A one-dimensional cluster A₂BC with contact forces

The real line holds two bosons A of mass 1, one particle B of mass 2 and one particle C of mass 1. H = Σpᵢ²/2mᵢ + Σgᵢⱼδ(xᵢ − xⱼ) over six pairs (ħ = 1), where g(AA) = −3, g(AB) = −3, g(AC) = −4 and g(BC) = 1. Is A₂BC stable, and where is the bottom E of its spectrum?

Decimal bounds, including those on the margin of stability, are rounded outwards (lower ones down, upper ones up). Percentages come from the printed bounds.

A pair of reduced mass μ has the cusp exp(−κ|x|), with κ = −μg: κ(AA) = 3 × 1/2 = 3/2, κ(AB) = 3 × 2/3 = 2, κ(AC) = 4 × 1/2 = 2 and κ(BC) = −1 × 2/3 = −2/3. So A₂ is bound at −½ × 3/2 × 3 = −9/4, AB is bound at −½ × 2 × 3 = −3 and AC is bound at −½ × 2 × 4 = −4.

Hall–Post: the internal kinetic energy is the sum of the pairs' relative ones with weights (mᵢ + mⱼ)/5, and each weight divides that pair's energy. Dropping the BC repulsion leaves E ≥ −(9/4)/(2/5) − 2 × 3/(3/5) − 2 × 4/(2/5) = −285/8 = −35.6250.

Barta: E is at least the least Hψ/ψ of any positive ψ. The product ψ of the six cusps cancels every δ, and decays in each gap at the rate a = Σκ of the pairs spanning it. With vᵢ = −∂ᵢ ln ψ/mᵢ, the six orderings up to reflection have
ordering | a | v | Hψ/ψ = −Σ½mv² | probability, rounded to sum to 1
AABC | 11/2, 8, 10/3 | −11/2, −5/2, 7/3, 10/3 | −121/8 − 25/8 − 49/9 − 50/9 = −117/4 | 0.1106
AACB | 11/2, 8, 10/3 | −11/2, −5/2, 14/3, 5/3 | −121/8 − 25/8 − 98/9 − 25/9 = −383/12 | 0.1106
ABAC | 11/2, 29/6, 10/3 | −11/2, 1/3, 3/2, 10/3 | −121/8 − 1/9 − 9/8 − 50/9 = −263/12 | 0.1830
ABCA | 11/2, 29/6, 11/2 | −11/2, 1/3, −2/3, 11/2 | −121/8 − 1/9 − 2/9 − 121/8 = −367/12 | 0.1109
ACAB | 11/2, 29/6, 10/3 | −11/2, 2/3, 3/2, 5/3 | −121/8 − 2/9 − 9/8 − 25/9 = −77/4 | 0.1830
BAAC | 10/3, 29/6, 10/3 | −5/3, −3/2, 3/2, 10/3 | −25/9 − 9/8 − 9/8 − 50/9 = −127/12 | 0.3019
The least value, in AACB, proves E ≥ −383/12 ≥ −31.9167. The probabilities go as 1/Πa, and averaging with their unrounded values gives E ≤ −20.8841.

The v need not be a gradient. Squaring ∂ᵢ + mᵢvᵢ proves E ≥ −max Σ½mv² whenever the separation speeds of two neighbours, before and after their exchange, add up to at least −2g: 6 for AA, 6 for AB, 8 for AC and −2 for BC. The optimum rounds to this, with v reversed and negated in mirror images.
ordering | v | Σ½mv²
AABC | −4.97, −1.97, 2.13, 2.68 | 22.419
AACB | −4.78, −1.78, 3.89, 1.34 | 22.37005
ABAC | −4.98, −0.36, 1.54, 4.16 | 22.3684
ABCA | −4.69, 0.33, −0.67, 4.71 | 22.42345
ACAB | −5.48, −0.87, 1.46, 2.44 | 22.41305
BAAC | −2.71, −1.33, 1.67, 5.06 | 22.4248
In ABAC, for instance, AB has 4.62 + 1.38 = 6 with BAAC, BA has 1.9 + 4.1 = 6 with AABC and AC has 2.62 + 5.38 = 8 with ABCA. Hence E ≥ −22.4248.

For an upper bound, let the rate in a gap depend freely on the two groups that it separates: a = 5.2 for A–ABC, 4.2 for B–A₂C, 4 for C–A₂B, 7.5 for A₂–BC and 5.5 for AB–AC.
ordering | probability, rounded to sum to 1 | v | Σ½mv² | contacts Σga
AABC | 0.1360 | −5.2, −2.3, 1.75, 4 | 27.23 | −15.6 − 22.5 + 4 = −34.1
AACB | 0.1295 | −5.2, −2.3, 3.3, 2.1 | 26.02 | −15.6 − 30 + 4.2 = −41.4
ABAC | 0.1855 | −5.2, −0.15, 1.5, 4 | 22.67 | −15.6 − 16.5 − 16 = −48.1
ABCA | 0.1427 | −5.2, −0.15, 0.3, 5.2 | 27.11 | −15.6 + 5.5 − 20.8 = −30.9
ACAB | 0.1767 | −5.2, −0.3, 1.3, 2.1 | 18.82 | −20.8 − 22 − 12.6 = −55.4
BAAC | 0.2296 | −2.1, −1.3, 1.5, 4 | 14.38 | −12.6 − 16.5 − 16 = −45.1
The unrounded entries give E ≤ −21.7016, and sums of 3, 8 and 24 such functions, with identical particles told apart and then symmetrized, give −21.8149, −21.9276 and −21.9525 (1.5 s).

Against E ≤ −21.9525, relative gaps are 62% for Hall–Post, 45% for Barta and 2.1% for the unrounded v, whose bound is −22.4027 (20 ms). Dropping the BC repulsion lowers that to −24.133. Uncertified, the optimum's multipliers (and the trial state) give probability 0.174 (0.205) to BAAC, 0.189 (0.193) to ABAC and 0.161 (0.174) to ACAB, the trial state's three likeliest orderings, while ⟨δ⟩ is 2.68 (2.64) for AA, 2.80 (2.75) for AB, 2.68 (2.65) for AC and 1.50 (1.76) for BC.

The same bound on the fragments gives thresholds of at least −13.5414 for B + A₂C, at least −11.0002 for C + A₂B, −7 for AB + AC, at least −6.8588 for A + ABC and −9/4 for A₂ + BC. So A₂BC is stable, by at least 8.4111, or about 38% of |E|.